Quantum bond vibrations in a C₁₄H₈ skeleton with one four-membered ring, two five-membered rings and one eight-membered ring

In a Su–Schrieffer–Heeger model without Coulomb terms, 14 π electrons in all, each of spin ½, move on 14 carbon atoms, bonded along 1–2–3–4–5–6–7–8–9–10–11–12–13–4, 1–14–7, 2–6, 5–8. The one-electron matrix h has −t on each of the 17 bonds, and each t is the coordinate of its own untruncated oscillator, with the potential (t − 1)²/κ and the quantum ω. In units of an unstrained bond's hopping, κ = 0.8 and ω = 0.05. Enclose the ground energy E, counted from the free oscillators' zero-point energy.

Bounds are rounded outwards (lower ones down, upper ones up), and both terms of a bond's energy are rounded so as to lower it. The tables' gaps come from the printed numbers.

At t = 1, det(x + h) = x²(x − 1)(x² − 3)(x⁹ + x⁸ − 13x⁷ − 13x⁶ + 53x⁵ + 49x⁴ − 78x³ − 60x² + 31x + 13). The occupied Hückel levels are −2.646, −1.846, −1.732, −1.420, −1.000, −0.645, 0, which before rounding give −18.577. A Lewis structure that doubles 1–14, 2–3, 4–13, 5–8, 6–7, 9–10, 11–12, at t = 1.8, gives E ≤ −7·2.8 = −19.6.

At any geometry the electrons' energy is at least −tr|X|, with X = h − μ, and tr|X| ≤ tr(A + XA⁻¹X)/2 for every matrix A > 0. That is quadratic in the t's, so H lies above a set of softened harmonic oscillators. For μ = 0 and a diagonal A, each atom adds −A/2. A bond gains −ct², with c the mean of 1/A on its two atoms, and its ground energy is −c/(1 − κc) + (ω/2)(√(1 − κc) − 1).
A = 2.4, as in McClelland's bound, gives E ≥ −14·1.2 − 17(0.625 + 0.0046) = −27.5032. Better, take A = 2.2 on the eight atoms with two bonds and 2.6 on the six atoms with three bonds:
five bonds of type 2–2: c = 5/11, 1 − κc = 7/11, energy −0.7143 − 0.0051
six bonds of type 2–3: c = 60/143, 1 − κc = 95/143, energy −0.6316 − 0.0047
six bonds of type 3–3: c = 5/13, 1 − κc = 9/13, energy −0.5556 − 0.0042
So E ≥ −(8·2.2 + 6·2.6)/2 − 5·0.7194 − 6·0.6363 − 6·0.5598 = −27.3736.

From above, relaxing the bonds to t = 1 + κp, with p the bond order, moves the levels to −3.70, −2.73, −2.52, −2.07, −1.51, −0.97, −0.36, at an elastic cost of 4.624. From the unrounded levels, that determinant gives E ≤ −23.073, and mixing in states with one phonon and one electron–hole pair gives E ≤ −23.111 (30 ms). The unrounded levels' HOMO–LUMO gap goes from 0 to 0.538. The tables give upper minus lower bound relative to the upper bound's gain over Hückel, here 4.534. The choice A = |X|, with μ at the Fermi level, makes the inequality exact at one geometry. At the relaxed one its diagonal is 1.86, 2.23, 1.75, 2.21, 1.95, 2.07, 2.00, 2.11, 1.90, 1.93, 1.91, 1.94, 1.89, 1.96. The first two rows are worked above, and the last bound is a separate certificate with a full matrix A.
A | E ≥ | gap
a number | −27.5032 | 97%
by number of bonds | −27.3736 | 94%
|X| with every t ≈ 1.43 | no bound: A is singular | undefined
|X| at the relaxed geometry | no bound: the oscillators are unstable | undefined
optimized (0.3 s) | −23.393 | 6.2%

The optimized A leaves frequencies of 0.04 to 0.84 times ω. Against the determinant it loses 0.320, 36% of that in the potential's minimum and 64% in zero-point energy, while the phonon admixture gains 0.038. Uncertified:
bonds | relaxed t | mean t in the lower bound
1–2 | 1.21 | 1.37
1–14 | 1.71 | 1.56
2–3 | 1.63 | 1.45
2–6, 11–12 | 1.37 | 1.41
3–4 | 1.28 | 1.46
4–5 | 1.60 | 1.39
4–13 | 1.34 | 1.37
5–6 | 1.38 | 1.42
5–8 | 1.09 | 1.25
6–7 | 1.45 | 1.34
7–8 | 1.42 | 1.32
7–14 | 1.27 | 1.44
8–9 | 1.61 | 1.56
9–10 | 1.38 | 1.43
10–11 | 1.63 | 1.57
12–13 | 1.64 | 1.59

one change | range of relaxed t | E ≥, relaxed A | E ≥, optimized A | E ≤ | gap
ω = 0.03 | as above | unstable | −23.311 | −23.096 | 4.8%
ω = 0.3 | as above | unstable | −24.279 | −23.267 | 22%
ω = 0.5 | as above | unstable | −24.859 | −23.365 | 31%
ω = 1 | as above | unstable | −26.109 | −23.557 | 51%
κ = 0.1 | 1.02 to 1.08 | unstable | −19.236 | −19.135 | 18%
κ = 0.2 | 1.03 to 1.17 | unstable | −19.834 | −19.694 | 13%
κ = 0.3 | 1.04 to 1.25 | unstable | −20.424 | −20.256 | 10%
κ = 1.2 | 1.28 to 2.06 | unstable | −25.832 | −25.490 | 4.9%
κ = 1.5 | 1.33 to 2.35 | unstable | −27.707 | −27.338 | 4.2%